Bounds on the magnetization of the Hubbard model on the triangular tube at n = 5/6

Spin-½ electrons move on an infinite one-dimensional lattice with sites A, B and C in each cell. Each cell's bonds, with the far end's cell offset in brackets, are of two types:
  α (legs): A–A(1), B–B(1), C–C(1)
  β (rungs): A–B, A–C, B–C
Each site has four bonds.

  H = −Σ_bonds t T_ij + Σ_sites U d_i,

with T_ij = Σ_σ (c†_iσ c_jσ + h.c.), n_i = n_i↑ + n_i↓ and d_i = n_i↑ n_i↓. Here t = 1 and U = 12. There are n = 5/6 electrons per site, or 5/2 per cell. Let m be twice the total Sᶻ per site, and e(m) the lowest energy per site at that m. How large can m be in a ground state, with and without a field term −b m?

Bounds are rounded outwards (lower ones down, upper ones up), the lines' intercepts down and trial values Φ up; a tiny safety margin can shift even round values. Percentages come from the printed numbers, and the percentage of saturation is rounded up.

Lower bounds come from Anderson's argument. In a symmetry-averaged state equivalent terms have equal means, so one cell of H − μ Σ n_i − 2bSᶻ has the same mean as any cluster operator h with the same total coefficient for each type of term. That mean is at least the lowest level of h over all particle numbers. All sites are equivalent. The coefficients are optimized on the sites A0 B0 C0 A1, and then on A0 B0 C0 A1 B1 C1 A2, there with T_ij and S_i·S_j allowed on further pairs (S_i the spin at i), in 4 s a point. Sites are named by position, so B1 is site B of cell 1. Upper bounds are from matrix-product states of bond dimension up to 56. The gap between the two is given relative to the energy 0.727 that the lowest trial state gains over uncorrelated sites, filled at random so as to minimize just the on-site terms. These have energy 0.

At m = 1/6, with sites numbered from 1 as listed, the coefficients on four sites, at μ = 1.99 and b = 0.13, round to
  h = −3 T_14 − 2.73(T_12 + T_13)/2 − 0.27 T_23 + 19.33 d_1 + 6.53(d_2 + d_3)/2 + 10.14 d_4 − 3.33 n_1 − 1.64(n_2 + n_3)/2 − n_4 − 0.67 Sᶻ_1 − 0.22(Sᶻ_2 + Sᶻ_3)/2 + 0.11 Sᶻ_4.
With 0, 1, 2, … electrons the lowest levels are about 0.00, −6.14, −8.49, −8.865, −8.859, −6.40, −3.64, 6.43, 24.06. The proved minimum gives e ≥ [−8.8655 + 1.99 × 2.5 + 0.13 × 0.5]/3 ≥ −1.276. A separate certificate, not shown, has less rounded coefficients, and its own minimum over all particle numbers gives −1.273.

At m = 13/18, the coefficients on four sites, at μ = 1.36 and b = 1.64, round to
  h = −3 T_14 − 2.07(T_12 + T_13)/2 − 0.93 T_23 + 16.58 d_1 + 7.87(d_2 + d_3)/2 + 11.55 d_4 − 2.33 n_1 − 0.03(n_2 + n_3)/2 − 1.72 n_4 − 3.89 Sᶻ_1 − 3.63(Sᶻ_2 + Sᶻ_3)/2 − 2.32 Sᶻ_4.
The levels are about 0.00, −6.92, −9.010, −9.014, −9.000, −5.29, 0.46, 10.15, 27.84. The proved minimum gives e ≥ [−9.0136 + 1.36 × 2.5 + 1.64 × 13/6]/3 ≥ −0.687. A separate certificate with less rounded coefficients gives −0.684.

The table's other lower bounds, including all those on 7 sites, come from separate certificates that are not shown. Unless stated otherwise, what follows uses the better lower bound in each row. Full polarization is m = 5/6. Each certificate holds at every m, as a line of slope b below e(m).
m | lower bound, 4 sites | lower bound, 7 sites | upper bound | gap | the better bound's line
0 | −1.283 | −0.896 | −0.727 | 23% | −0.896
1/6 | −1.273 | −0.893 | −0.719 | 24% | −0.903 + 0.06m
1/3 | −1.218 | −0.877 | −0.708 | 23% | −0.926 + 0.145m
1/2 | −1.014 | −0.827 | −0.686 | 19% | −1.128 + 0.601m
2/3 | −0.776 | −0.700 | −0.590 | 15% | −1.354 + 0.981m
13/18 | −0.684 | −0.634 | −0.551 | 11% | −1.5 + 1.198m
5/6 | −0.501 | −0.501 | −0.466 | 4.8% | –
At full polarization any large enough b will do, so no line is listed.

Without a field, no line may lie above a trial energy at the ground state's m. Here the state with m = 0 reaches −0.727, so m ≤ (−0.727 + 1.354)/0.981 ≤ 0.64. That is 77% of saturation at most. By convexity and spin reversal e(0) is the minimum, so full polarization costs at least −0.501 + 0.727 = 0.226 and at most −0.466 + 0.896 = 0.43 per site. To beat the state with m = 1/2, saturation needs b ≥ (−0.501 + 0.686)/(1/3) ≥ 0.555.

In a field, m minimizes e − bm. A line a + sm and a trial value Φ of e − bm then require a + (s − b)m ≤ Φ.
  At b = 0.2 the state with m = 1/2 reaches −0.786, so m ≤ (−0.786 + 1.500)/(1.198 − 0.2) ≤ 0.72.
  At b = 0.5 the state with m = 1/2 reaches −0.936, so m ≥ (−0.936 + 0.896)/(0 − 0.5) ≥ 0.08 and m ≤ (−0.936 + 1.500)/(1.198 − 0.5) ≤ 0.81.
  At b = 0.7 the state with m = 2/3 reaches −1.056, so m ≥ (−1.056 + 0.903)/(0.06 − 0.7) ≥ 0.23.
  At b = 1 the state with m = 5/6 reaches −1.299, so m ≥ (−1.299 + 0.926)/(0.145 − 1) ≥ 0.43.

Convexity also brackets the field that holds a given m between chords (lower limits under 0.01 are left out):
  m = 1/6: b ≤ (−0.590 + 0.893)/0.5 ≤ 0.61
  m = 1/3: b ≤ (−0.466 + 0.877)/0.5 ≤ 0.83
  m = 1/2: b ≤ (−0.466 + 0.827)/(1/3) ≤ 1.09
  m = 2/3: b ≥ (−0.700 + 0.727)/(2/3) ≥ 0.04 and b ≤ (−0.466 + 0.700)/(1/6) ≤ 1.41
  m = 13/18: b ≥ (−0.634 + 0.686)/(2/9) ≥ 0.23 and b ≤ (−0.466 + 0.634)/(1/9) ≤ 1.52